Closed walks for free fermions on a graph of nine sites and twelve bonds

Each site has one fermion mode, and the number of particles is free. Enclose the lowest eigenvalue E₀ of
  (a) H = (−c₁†c₂ − c₁†c₃ − c₁†c₄ − 2c₂†c₅ − 2c₃†c₅ + c₄†c₆ − 2c₄†c₇ − 2c₄†c₈ + c₅†c₆ − c₅†c₉ − c₇†c₉ − c₈†c₉ + h.c.)
  (b) H = (−c₁†c₂ − c₁†c₃ − c₁†c₄ − c₂†c₅ − c₃†c₅ − c₄†c₆ − c₄†c₇ − c₄†c₈ − c₅†c₆ − c₅†c₉ − c₇†c₉ − c₈†c₉ + h.c.) + 2c₁†c₁ + 2c₂†c₂ + 2c₃†c₃ + 2c₆†c₆ + 2c₇†c₇ + 2c₈†c₈ + 2c₉†c₉
  (c) H = (−3c₁†c₂ − 3c₁†c₃ − c₁†c₄ − 2c₂†c₅ − 2c₃†c₅ − 3c₄†c₆ − 2c₄†c₇ − 2c₄†c₈ − 3c₅†c₆ − c₅†c₉ − 3c₇†c₉ − 3c₈†c₉ + h.c.)

Bounds, including intermediate ones, are rounded outwards (lower ones down, upper ones up). Percentages come from the rounded numbers as printed.

(a) Let T be the one-particle matrix. Filling its negative levels gives E₀ = (tr T − S)/2, with S = tr |T|. S is bounded through the traces of powers of T, which are sums over closed walks. Here tr T = 0. Applied to each site's unit vector, T, T² and T³ give
  site 1 (and 9, in another order): (0, −1, −1, −1, 0, 0, 0, 0, 0), (3, 0, 0, 0, 4, −1, 2, 2, 0), (0, −11, −11, −12, −1, 4, 0, 0, −8)
  site 2 (and 3, 7, 8): (−1, 0, 0, 0, −2, 0, 0, 0, 0), (0, 5, 5, 1, 0, −2, 0, 0, 2), (−11, 0, 0, −2, −24, 1, −4, −4, 0)
  site 4 (and 5): (−1, 0, 0, 0, 0, 1, −2, −2, 0), (0, 1, 1, 10, 1, 0, 0, 0, 4), (−12, −2, −2, 0, −8, 11, −24, −24, −1)
  site 6: (0, 0, 0, 1, 1, 0, 0, 0, 0), (−1, −2, −2, 0, 0, 2, −2, −2, −1), (4, 1, 1, 11, 11, 0, 1, 1, 4)
Their squared norms add up to tr T² = 2·3 + 4·5 + 2·10 + 2 = 48, tr T⁴ = 2·34 + 4·59 + 2·119 + 22 = 564 and tr T⁶ = 2·467 + 4·734 + 2·1490 + 278 = 7128. By Hölder's inequality, √((tr T²)³/tr T⁴) ≤ S ≤ √(n tr T²) for n sites. That is √(48³/564) ≤ S ≤ √(9·48), or 14.0030 ≤ S ≤ 20.7847.

By the rows' sums of absolute values, every level has a size x between 0 and 6. Sum over the levels a polynomial that is nonnegative there, and whose only odd power is x:
  (x − 2)²(6 − x)(x + 10) = −x⁴ + 72x² − 256x + 240, so S ≤ (−564 + 72·48 + 240·9)/256 = 1263/64 ≤ 19.7344
  (x² − 4x + 2)²(x² + 8x + 18) = x⁶ − 26x⁴ + 236x² − 256x + 72, so S ≤ (7128 − 26·564 + 236·48 + 72·9)/256 = 555/32 ≤ 17.3438
Finally, E₀ = −S/2.

Hence −8.6719 ≤ E₀ ≤ −7.0015, a gap of 24% of the upper bound's depth below the spectrum's mean (at 0). Numerically (uncertified) E₀ ≈ −7.8090, so the lower bound has 52% of the slack.

(b) Here tr T = 14. Applied to each site's unit vector, T, T² and T³ give
  site 1 (and 9): (2, −1, −1, −1, 0, 0, 0, 0, 0), (7, −4, −4, −2, 2, 1, 1, 1, 0), (24, −17, −17, −10, 7, 2, 4, 4, −4)
  site 2 (and 3, 7, 8): (−1, 2, 0, 0, −1, 0, 0, 0, 0), (−4, 6, 2, 1, −2, 1, 0, 0, 1), (−17, 18, 10, 3, −10, 3, −2, −2, 4)
  site 4 (and 5): (−1, 0, 0, 0, 0, −1, −1, −1, 0), (−2, 1, 1, 4, 1, −2, −2, −2, 2), (−10, 3, 3, 8, −2, −9, −10, −10, 7)
  site 6: (0, 0, 0, −1, −1, 2, 0, 0, 0), (1, 1, 1, −2, −2, 6, 1, 1, 1), (2, 3, 3, −9, −9, 16, 3, 3, 2)
So tr T² = 2·7 + 4·6 + 2·4 + 6 = 52, tr T⁴ = 2·92 + 4·63 + 2·39 + 50 = 564 and tr T⁶ = 2·1355 + 4·855 + 2·516 + 462 = 7624. By Hölder's inequality, √(52³/564) ≤ S ≤ √(9·52), or 15.7893 ≤ S ≤ 21.6334.

Now x ≤ 5:
  (x − 2)²(5 − x)(x + 9) = −x⁴ + 57x² − 196x + 180, so S ≤ (−564 + 57·52 + 180·9)/196 = 1005/49 ≤ 20.5103
  (x² − 5x + 5)²(x² + 10x + 30) = x⁶ − 35x⁴ + 575x² − 1250x + 750, so S ≤ (7624 − 35·564 + 575·52 + 750·9)/1250 = 19.6272
  x(x − 3)²(5 − x)(11x² + 121x + 384) = −11x⁶ + 518x⁴ − 9531x² + 17280x, so S ≥ (11·7624 − 518·564 + 9531·52)/17280 ≥ 16.6275
Finally, E₀ = (14 − S)/2.

Hence −2.8136 ≤ E₀ ≤ −1.3137, a gap of 18% of the upper bound's depth below the spectrum's mean (at 7). Numerically E₀ ≈ −2.5400, so the upper bound has 82% of the slack.

(c) Here tr T = 0. Applied to each site's unit vector, T, T² and T³ give
  site 1 (and 9): (0, −3, −3, −1, 0, 0, 0, 0, 0), (19, 0, 0, 0, 12, 3, 2, 2, 0), (0, −81, −81, −36, −9, −36, 0, 0, −24)
  site 2 (and 3, 7, 8): (−3, 0, 0, 0, −2, 0, 0, 0, 0), (0, 13, 13, 3, 0, 6, 0, 0, 2), (−81, 0, 0, −18, −72, −9, −12, −12, 0)
  site 4 (and 5): (−1, 0, 0, 0, 0, −3, −2, −2, 0), (0, 3, 3, 18, 9, 0, 0, 0, 12), (−36, −18, −18, 0, −24, −81, −72, −72, −9)
  site 6: (0, 0, 0, −3, −3, 0, 0, 0, 0), (3, 6, 6, 0, 0, 18, 6, 6, 3), (−36, −9, −9, −81, −81, 0, −9, −9, −36)
So tr T² = 2·19 + 4·13 + 2·18 + 18 = 144, tr T⁴ = 2·522 + 4·387 + 2·567 + 486 = 4212 and tr T⁶ = 2·16371 + 4·12438 + 2·19530 + 16038 = 137592. By Hölder's inequality, √(144³/4212) ≤ S ≤ √(9·144), or 26.6256 ≤ S ≤ 36.

Now x ≤ 8:
  (2x − 7)²(8 − x)(x + 15) = −4x⁴ + 627x² − 3703x + 5880, so S ≤ (−4·4212 + 627·144 + 5880·9)/3703 ≤ 34.1237
  (x² − 8x + 12)²(x² + 16x + 76) = x⁶ − 92x⁴ + 3760x² − 12288x + 10944, so S ≤ (137592 − 92·4212 + 3760·144 + 10944·9)/12288 ≤ 31.7403
Finally, E₀ = −S/2.

Hence −15.8702 ≤ E₀ ≤ −13.3128, a gap of 19% of the upper bound's depth below the spectrum's mean (at 0). Numerically E₀ ≈ −14.5993, so the upper bound has 50% of the slack.